Temple and Schur bounds for Fe₄ as a sulfide-bridged cubane

Sites 1, 4 are Fe³⁺ (s = 5/2); sites 2, 3 are Fe²⁺ (s = 2). H = Σ J Sᵢ·Sⱼ over 6 bonds (model values, cm⁻¹):
J = 200 on 1–2, 1–4, 2–4, 3–4
J = 180 on 1–3
J = 110 on 2–3
Bound E(S), the lowest energy of total spin S, and find the ground state's spin.

Bounds are rounded outwards (lower ones down, upper ones up), and the squared elements w and the terms of Schur's sum are rounded up. Errors and differences come from the printed numbers.

With S(…) summing spins, H is H₀ = 110 S₂·S₃ + 180 S₁·S(2,3) + 200 S(1,2,3)·S₄ plus V = 20 S₁·S₂. If S(2,3) and S(1,2,3) have spins a and b, H₀ has Kambe's levels ε = −35 a(a+1) − 10 b(b+1) + 100 S(S+1) − 2322.5. Also 20 S₁·S₂ ≥ −20×2×(5/2 + 1) = −140.

By Weyl, a sector's nth level is at least its nth ε − 140; ρ is this bound for n = 2. Its first Kambe state has ⟨H⟩ = η ≥ E, where each bond of V adds J × projection factors × the dot product of the groups it joins. V's squared elements w to other states follow from 6j symbols, and only nonzero ones are listed. Temple gives E ≥ η − Σw/(ρ − η) if η < ρ. The Schur complement gives E ≥ L if L < ρ and Σ w/(ε − 140 − L) ≤ η − L.

S = 0, 5 multiplets: (a, b) = (4, 5/2) at ε = −3110, (3, 5/2) at −2830, (2, 5/2) at −2620, (1, 5/2) at −2480, …
  η = −3110 + 20×(1/2)×(−10) = −3210, and ρ = −2970.
  To (3, 5/2) at −2830: w = 20²×20/7 < 1143
  Temple: E ≥ −3210 − 1143/240 ≥ −3214.77.
  Schur: L = −3214.68 works, as 1143/244.68 ≤ 4.672 ≤ 4.68.

S = 1, 13 multiplets: (a, b) = (4, 7/2) at ε = −2980, (4, 5/2) at −2910, (4, 3/2) at −2860, (3, 7/2) at −2700, …
  η = −2980 + 20×(1/2)×(−13/2) = −3045, and ρ = −3050.
  To (3, 7/2) at −2700: w = 20²×495/112 < 1768
  Temple fails, as η ≥ ρ.
  Schur: L = −3053.29 works, as 1768/213.29 ≤ 8.29 ≤ 8.29.

Diagonalization certifies −3213.5871 ≤ E(0) ≤ −3213.5870. Errors from that upper end, relative to η − E ≈ −3210 + 3213.587 = 3.587, with Schur and Ritz keeping the lowest Kambe states exactly:
  Weyl: ≥ −3250 (1015%)
  Temple: ≥ −3214.77 (33%)
  1 state: ≥ −3214.68 (30%), ≤ −3210 (100%)
  2 states: ≥ −3213.600 (0.36%), ≤ −3213.532 (1.5%)
  3 states: ≥ −3213.5873 (<0.01%), ≤ −3213.5864 (0.017%)
Second-order perturbation theory, −3210 − 1143/280 ≈ −3214.08, is too low by 14% of η − E.

For other spins Weyl gives E(2) ≥ −2810 from (4, 9/2), E(3) ≥ −2320 from (4, 11/2), E(4) ≥ −1650 from (4, 13/2), and no less for the rest. So S = 0 is lowest, by between −3053.29 + 3213.587 = 160.297 and −3045 + 3213.5871 = 168.5871 cm⁻¹.